LiHe⁴⁺ at a bond length of 1, lowest π state: a moment bootstrap for the energy, and which identities to add

An electron moves around two fixed nuclei on the z axis: A, of charge 3, at z = −0.5, and B, of charge 2, at z = 0.5. Its distances are a from A and b from B. E is the lowest level with angular momentum 1 about the z axis. In atomic units, without the constant Coulomb energy between A and B,
  H = −∇²/2 + V, with V = −3/a − 2/b.
A large variational calculation gives E ≈ −2.56664 (computed), and the continuum for this symmetry starts at 0. The task is to prove a lower bound without a basis set.

Use the prolate spheroidal coordinates λ = a + b and μ = a − b, and let p = λ² − μ², so that λ ≥ 1, −1 ≤ μ ≤ 1 and V = 2μ/p − 10λ/p. The lowest state is unique and has no nodes beyond those that its symmetry forces, so it is χ times a function of λ and μ, where χ = x + iy. As ∇²χ = 0, ∇²(χf) = χΔf, where Δf = ∇²f + 2∇χ·∇f/χ. Then
  |∇λ|² = 4(λ² − 1)/p, |∇μ|² = 4(1 − μ²)/p, ∇λ·∇μ = 0, Δλ = 16λ/p, Δμ = −16μ/p.

Let ψ be the lowest state, ⟨X⟩ the mean of X with weight |ψ|², and g = ∇ ln(ψ/χ). For any function f, ⟨f(H − E)⟩ = 0, which after integrating by parts reads
  ⟨f|g|²/2 + f(V − E) − Δf/4⟩ = 0.
For any vector field Y, integrating by parts gives
  ⟨Y·g + div Y/2⟩ = 0,
where div includes the weight |χ|², so that div(h∇v) = ∇h·∇v + hΔv. Here Y and ∇f must stay bounded near the charges, have no jumps, and grow at most like a power, so that no boundary term is left. The bootstrap keeps a few of these identities, forgets that they come from a wave function, and allows any probability distribution of the configuration and of g that satisfies them. The bound is the lowest energy of any allowed distribution. An identity that this distribution already satisfies can't improve it alone. One that it violates may not either, if other distributions tie with it. To prove a bound, add the identities with multipliers, so that f and Y become sums. Completing the square in g gives
  ⟨f(V − E) − Δf/4 + div Y/2 − |Y|²/(2f)⟩ ≤ 0, provided that f ≥ 0.
So if the function in these brackets is nowhere negative with E₀ in place of E, then (E − E₀)⟨f⟩ ≥ 0, and E ≥ E₀. “Proved” means that this was verified rigorously for all configurations by Bernstein subdivision. Proved bounds are rounded down, and the gaps and their percentages come from the bounds and E as printed. Limits are for ε → 0⁺, and a vanishing probability can still add to a mean that is large there. The distributions are rounded, so they meet even the kept identities only to within about 3% of their terms.

Each round scans a list of 19 simple identities for single additions, taking each f with its matching Y. It also looks for groups, by adding all the identities up to some degree and, if they gain, dropping the least useful in turn. It sets aside additions that gain too little, are numerically doubtful, or would bring more than 6 new identities or 17 in all. Of the rest it keeps the one with the largest estimate of ln(old gap/new gap)/(n + 1), even if another has a better bound. Here n is the number of identities added, and the gap is to the computed E. Any other additions shown are picked afterwards, and only if their bounds are worse and don't nearly tie. The tests on the distributions also come afterwards, and play no part in the choice.

Start with (1) and (2):
  (1) f = 1: ⟨|g|²⟩/2 + 2⟨μ/p⟩ − 10⟨λ/p⟩ − E = 0.
  (2) Y = ∇λ: ⟨∇λ·g⟩ + 8⟨λ/p⟩ = 0.
With f = 1 and Y = 1.5∇λ, E ≥ −4.5 is proved, which leaves a gap of 1.9 to the computed E.
The allowed distribution with the lowest energy is about this one (computed), which no wave function has:
  probability 1 at λ = 1/ε + 1, μ = 0 (far away, in the midplane), with g = −1.5∇λ
  probability 1.5ε at λ = 1, μ = ε − 1 (at A), with g = −1.5∇λ

Round 1. Some of the candidate identities, tested on this distribution with E = −4.5:
  (3) Y = λ∇μ: ⟨λ∇μ·g⟩ − 8⟨λμ/p⟩ = 0.
    Here the left side is 0 + 6.00 ≈ 6.00.
  (4) Y = μ∇μ: ⟨μ∇μ·g⟩ + 2⟨1/p⟩ − 10⟨μ²/p⟩ = 0.
    Here the left side is 0 + 1.50 − 7.50 ≈ −6.00.
  (5) f = μ: ⟨μ|g|²⟩/2 + 4⟨μ/p⟩ − 10⟨λμ/p⟩ + 2⟨μ²/p⟩ − E⟨μ⟩ = 0.
    Here the left side is 0 − 3.00 + 7.50 + 1.50 + 0 ≈ 6.00.
  (6) Y = μ∇λ: ⟨μ∇λ·g⟩ + 8⟨λμ/p⟩ = 0.
    Here the left side is 0 − 6.00 ≈ −6.00.
  (7) f = λ: ⟨λ|g|²⟩/2 − 4⟨λ/p⟩ − 10⟨λ²/p⟩ + 2⟨λμ/p⟩ − E⟨λ⟩ = 0.
    Here the left side tends to +∞.
  (8) Y = λ∇λ: ⟨λ∇λ·g⟩ + 10⟨λ²/p⟩ − 2⟨1/p⟩ = 0.
    Here the left side tends to −∞.
Adding identities to those kept so far would give (computed):
  (3): E ≥ −3.58
  (4): E ≥ −2.78
  (5) and (6): E ≥ −3.66
  (7) and (8): E ≥ −3.89
Keep (4). With f = 1 and Y = 1.13∇λ − 0.5μ∇μ, E ≥ −2.79 is proved, which leaves a gap of 0.22.
The allowed distribution with the lowest energy is about this one (computed), which no wave function has:
  probability 1 at λ = 2.22, μ = −0.49 (0.87 from A), with g = −1.13∇λ − 0.25∇μ

Round 2. Some of the candidate identities, tested on this distribution with E = −2.79:
  (9) Y = ∇μ: ⟨∇μ·g⟩ − 8⟨μ/p⟩ = 0.
    Here the left side is −0.162 + 0.836 ≈ 0.674.
  (5) as above.
    Here the left side is −1.06 − 0.42 + 2.32 + 0.10 − 1.37 ≈ −0.43.
  (6) as above.
    Here the left side is 1.86 − 1.86 ≈ 0.00.
  (10) Y = λμ∇μ: ⟨λμ∇μ·g⟩ + 2⟨λ/p⟩ − 10⟨λμ²/p⟩ = 0.
    Here the left side is 0.18 + 0.95 − 1.14 ≈ −0.01.
Adding identities to those kept so far would give (computed):
  (9): E ≥ −2.614
  (5) and (6): E ≥ −2.656
  (10): no gain (meaning under about 1% of what is left to gain)
Keep (9). With f = 1 and Y = 1.07∇λ + (0.27 − 0.26μ)∇μ, E ≥ −2.615 is proved, which leaves a gap of 0.048.
The allowed distribution with the lowest energy is about this one (computed), which no wave function has:
  probability 0.88 at λ = 2.3, μ = −0.33 (0.99 from A), with g = −1.07∇λ − 0.356∇μ
  probability 0.12 at λ = 2.3, μ = 1 (on the axis, 0.65 from B), with g = −1.07∇λ − 0.01∇μ

Round 3. Some of the candidate identities, tested on this distribution with E = −2.615:
  (5) as above.
    Here the left side is −0.288 − 0.112 + 0.646 + 0.093 − 0.446 ≈ −0.107.
  (6) as above.
    Here the left side is 0.516 − 0.517 ≈ −0.001.
  (7) as above.
    Here the left side is 4.6 − 1.8 − 10.5 − 0.1 + 6.0 ≈ −1.8.
  (8) as above.
    Here the left side is −8.4 + 10.5 − 0.4 ≈ 1.7.
  (11) f = λμ: ⟨λμ|g|²⟩/2 + 2⟨λμ²/p⟩ − 10⟨λ²μ/p⟩ − E⟨λμ⟩ = 0.
    Here the left side is −0.66 + 0.21 + 1.49 − 1.02 ≈ 0.02.
  (12) Y = λμ∇λ: ⟨λμ∇λ·g⟩ + 10⟨λ²μ/p⟩ − 2⟨μ/p⟩ = 0.
    Here the left side is 1.19 − 1.49 + 0.06 ≈ −0.24.
Adding identities to those kept so far would give (computed):
  (5), (6), (7) and (8): E ≥ −2.600
  (7) and (8): E ≥ −2.606
  (6): no gain
  (11) and (12): no gain
Keep (5), (6), (7) and (8). Leaving one of them out would give, for example (computed):
  (5), (6) and (7) alone: E ≥ −2.608
  (5), (7) and (8) alone: E ≥ −2.606
With f = 1 + 0.1754λ − 0.11μ and Y = (1.13 + 0.2λ − 0.1μ)∇λ + (0.324 − 0.38μ)∇μ, E ≥ −2.601 is proved, which leaves a gap of 0.034.
The allowed distribution with the lowest energy is about this one (computed), which no wave function has:
  probability 0.581 at λ = 2.27, μ = −0.5 (0.89 from A), with g = −1.12∇λ − 0.354∇μ
  probability 0.37 at λ = 2.09, μ = 0.36 (0.87 from B), with g = −1.14∇λ − 0.14∇μ
  probability 0.049 at λ = 2.9, μ = 1 (on the axis, 0.95 from B), with g = −1.15∇λ + 0.04∇μ
  probability 0.35ε at λ = 1/ε + 1, μ = 1 (far away, on the axis, on the side of B), with g = −1.14∇λ

Round 4. Some of the candidate identities, tested on this distribution with E = −2.601:
  (13) Y = μ²∇λ: ⟨μ²∇λ·g⟩ + 8⟨λμ²/p⟩ = 0.
    Here the left side is −0.950 + 0.881 ≈ −0.069.
  (3) as above.
    Here the left side is −0.375 + 0.397 ≈ 0.022.
  (14) f = λ²: ⟨λ²|g|²⟩/2 + 2⟨1/p⟩ − 10⟨λ²/p⟩ − 10⟨λ³/p⟩ + 2⟨λ²μ/p⟩ − E⟨λ²⟩ = 0.
    Here the left side tends to +∞.
  (15) Y = λ²∇λ: ⟨λ²∇λ·g⟩ + 12⟨λ³/p⟩ − 4⟨λ/p⟩ = 0.
    Here the left side tends to −∞.
  (16) Y = λ²∇μ: ⟨λ²∇μ·g⟩ − 8⟨λ²μ/p⟩ = 0.
    Here the left side is −0.834 + 0.899 ≈ 0.065.
  (17) f = μ²: ⟨μ²|g|²⟩/2 − 2⟨1/p⟩ + 10⟨μ²/p⟩ − 10⟨λμ²/p⟩ + 2⟨μ³/p⟩ − E⟨μ²⟩ = 0.
    Here the left side is 0.54 − 0.42 + 0.48 − 1.10 − 0.008 + 0.63 ≈ 0.12.
Adding identities to those kept so far would give (computed):
  (13): no gain
  (3): E ≥ −2.600
  (14) and (15): E ≥ −2.574
  (16): no gain
  (13) and (17): E ≥ −2.599
Keep (14) and (15). With f = 1 − 0.011λ − 0.093μ + 0.0027λ² and Y = (0.9769 + 0.04λ − 0.1μ − 0.003λ²)∇λ + (0.222 − 0.27μ)∇μ, E ≥ −2.5744 is proved, which leaves a gap of 0.0078.
The allowed distribution with the lowest energy is about this one (computed), which no wave function has:
  probability 0.39 at λ = 1.89, μ = −0.45 (0.72 from A), with g = −1.05∇λ − 0.333∇μ
  probability 0.25 at λ = 3.7, μ = −0.5 (1.6 from A), with g = −1.09∇λ − 0.342∇μ
  probability 0.18 at λ = 3.88, μ = 0.55 (1.7 from B), with g = −1.09∇λ − 0.078∇μ
  probability 0.18 at λ = 1.72, μ = 0.5 (0.61 from B), with g = −1.05∇λ − 0.092∇μ

Round 5. Some of the candidate identities, tested on this distribution with E = −2.5744:
  (17) as above.
    Here the left side is 0.47 − 0.43 + 0.48 − 1.04 − 0.005 + 0.62 ≈ 0.10.
  (13) as above.
    Here the left side is −0.873 + 0.835 ≈ −0.038.
  (18) f = λ³: ⟨λ³|g|²⟩/2 + 6⟨λ/p⟩ − 18⟨λ³/p⟩ − 10⟨λ⁴/p⟩ + 2⟨λ³μ/p⟩ − E⟨λ³⟩ = 0.
    Here the left side is 58.4 + 2.7 − 49.9 − 83.1 − 0.5 + 68.8 ≈ −3.6.
  (19) Y = λ³∇λ: ⟨λ³∇λ·g⟩ + 14⟨λ⁴/p⟩ − 6⟨λ²/p⟩ = 0.
    Here the left side is −107 + 116 − 6 ≈ 3.
  (12) as above.
    Here the left side is 0.90 − 1.14 + 0.04 ≈ −0.20.
  (3) as above.
    Here the left side is −0.345 + 0.397 ≈ 0.052.
Adding identities to those kept so far would give (computed):
  (13), (17), (18) and (19): E ≥ −2.5710
  (13): no gain
  (12): E ≥ −2.5740
  (3): E ≥ −2.5739
Keep (13), (17), (18) and (19). Leaving one of them out would give, for example (computed):
  (17), (18) and (19) alone: E ≥ −2.5729
With f = 1 + 0.2521λ − 0.061μ − 0.097λ² + 0.042μ² + 0.01147λ³ and Y = (1.07214 + 0.25λ − 0.067μ − 0.1λ² + 0.047μ² + 0.013λ³)∇λ + (0.2967 − 0.274μ)∇μ, E ≥ −2.5712 is proved, which leaves a gap of 0.0046.
One more round was tried, but did not end in a better proved bound.

With 14 identities, the gap is 0.24% of the first one, and 0.18% of the binding energy.